The order of the levels of a sum of two powers

In the continuum in three dimensions, H = −∇² + V(r) (ħ = 1, mass ½), with V(r) = r^(3/2) + 0.2r. A level's label starts with its number of radial nodes plus one. In what order do the lowest levels come, and how short a proof does each step have?

Bounds are rounded outwards (lower ones down, upper ones up), and each staircase's heights away from the curve that it bounds, sometimes with an extra margin. Gaps between levels come from the printed numbers.

At a fixed energy ε, the reduced radial function obeys w″ = Qw, with Q = ℓ(ℓ + 1)/r² + (V − ε). By Sturm's theorem its zeros count the sector's levels below ε, and raising Q can only remove zeros. So a staircase above Q can prove that one level is below ε, and a staircase below Q that the next is above. The table lists consecutive levels from a validated integration, with the running number of states, not counting spin. It then gives the uncertified kinetic energy, the gap to the next level, between the middles of their intervals and relative to the lower one's kinetic energy, a separating ε, and the fewest steps found for the two staircases, with at most 60 each and round radii.

level | E between | states | ⟨T⟩ | gap | ε | steps
1s | 2.959 and 2.960 | 1 | 1.23 | 133% | 3.8 | 5 + 2
1p | 4.597 and 4.598 | 4 | 1.92 | 73% | 5.3 | 8 + 6
2s | 5.991 and 5.992 | 5 | 2.51 | 5.6% | – | none found
1d | 6.131 and 6.132 | 10 | 2.57 | 51% | 6.8 | 8 + 8
2p | 7.441 and 7.442 | 13 | 3.12 | 4.9% | – | none found
1f | 7.595 and 7.596 | 20 | 3.19 | 36% | 8.2 | 9 + 9
3s | 8.7521 and 8.7522 | 21 | 3.68 | 2.7% | – | none found
2d | 8.8497 and 8.8498 | 26 | 3.72 | 4.3% | – | none found
1g | 9.008 and 9.009 | 35 | 3.78 | – | – | –

Three of these pairs of staircases are written out below. On a step of height ±k², let a be k times its length. Then y = w′/w becomes k(y + k tanh a)/(k + y tanh a) for +k², and k(y − k tan a)/(k + y tan a) for −k². w starts at zero, and the last step adds a zero if it's entered with y < −k. A wall is an infinitely high step, which starts w at zero or ends the count. Each row gives the radius where a step ends, its height (proved in interval arithmetic), a, the new y and the zeros so far. The proof itself uses unrounded a and y.

For 1p < 5.3, Q = 2/r² − 5.3 + 0.2r + r^(3/2), and a staircase above Q must give at least one zero:
r | height | a | y | zeros
0.35 | wall | – | ∞ | 0
0.65 | 11.31 | 1.009 | 4.394 | 0
0.93 | 0.09 | 0.08400 | 1.984 | 0
1.8 | −1.9 | 1.199 | −0.3309 | 0
2.2 | −1.18 | 0.4345 | −0.9725 | 0
2.75 | 0.08 | 0.1556 | −1.979 | 0
3.9 | 3.32 | 2.095 | 3.932 | 1
∞ | wall | – | – | 1

For 2s > 5.3, Q = −5.3 + 0.2r + r^(3/2), and a staircase below Q must give at most one zero:
r | height | a | y | zeros
1.65 | −5.31 | 3.802 | 2.966 | 1
2.1 | −2.86 | 0.7610 | 0.5075 | 1
2.5 | −1.84 | 0.5426 | −0.2533 | 1
2.95 | −0.85 | 0.4149 | −0.7501 | 1
3.6 | 0.35 | 0.3845 | −0.9965 | 1
∞ | 2.25 | – | k ≈ 1.500 | 1

For 1d < 6.8, Q = 6/r² − 6.8 + 0.2r + r^(3/2), and a staircase above Q must give at least one zero:
r | height | a | y | zeros
0.66 | wall | – | ∞ | 0
1.05 | 7.65 | 1.079 | 3.489 | 0
1.4 | −0.07 | 0.09260 | 1.557 | 0
2.25 | −1.78 | 1.134 | −0.3716 | 0
2.7 | −1 | 0.4500 | −1.042 | 0
3.2 | 0.16 | 0.2000 | −1.981 | 0
4.3 | 3.31 | 2.001 | 4.572 | 1
∞ | wall | – | – | 1

For 2p > 6.8, Q = 2/r² − 6.8 + 0.2r + r^(3/2), and a staircase below Q must give at most one zero:
r | height | a | y | zeros
0.44 | 3.91 | 0.8700 | 2.819 | 0
0.72 | −2.19 | 0.4144 | 1.180 | 0
2.2 | −3.88 | 2.915 | 1.895 | 1
2.6 | −2.69 | 0.6560 | 0.3346 | 1
2.95 | −1.8 | 0.4696 | −0.3073 | 1
3.3 | −0.92 | 0.3357 | −0.7228 | 1
3.8 | 0.03 | 0.08660 | −1.107 | 1
∞ | 1.5 | – | k ≈ 1.225 | 1

For 1f < 8.2, Q = 12/r² − 8.2 + 0.2r + r^(3/2), and a staircase above Q must give at least one zero:
r | height | a | y | zeros
0.82 | wall | – | ∞ | 0
1.2 | 10.56 | 1.235 | 3.850 | 0
1.5 | 1.69 | 0.3900 | 2.063 | 0
1.8 | −0.72 | 0.2546 | 1.129 | 0
2.6 | −1.71 | 1.046 | −0.4539 | 0
3 | −1.07 | 0.4138 | −1.125 | 0
3.5 | 0.03 | 0.08660 | −2.529 | 0
4.8 | 3.8 | 2.534 | 2.149 | 1
∞ | wall | – | – | 1

For 3s > 8.2, Q = −8.2 + 0.2r + r^(3/2), and a staircase below Q must give at most two zeros:
r | height | a | y | zeros
1.3 | −8.21 | 3.725 | 4.342 | 1
1.7 | −6.46 | 1.017 | 0.06239 | 1
2.6 | −5.65 | 2.139 | 3.945 | 2
2.95 | −3.49 | 0.6539 | 0.9601 | 2
3.2 | −2.55 | 0.3992 | 0.2284 | 2
3.5 | −1.84 | 0.4069 | −0.3321 | 2
3.8 | −0.96 | 0.2939 | −0.7005 | 2
4.3 | −0.04 | 0.1000 | −1.111 | 2
∞ | 1.57 | – | k ≈ 1.253 | 2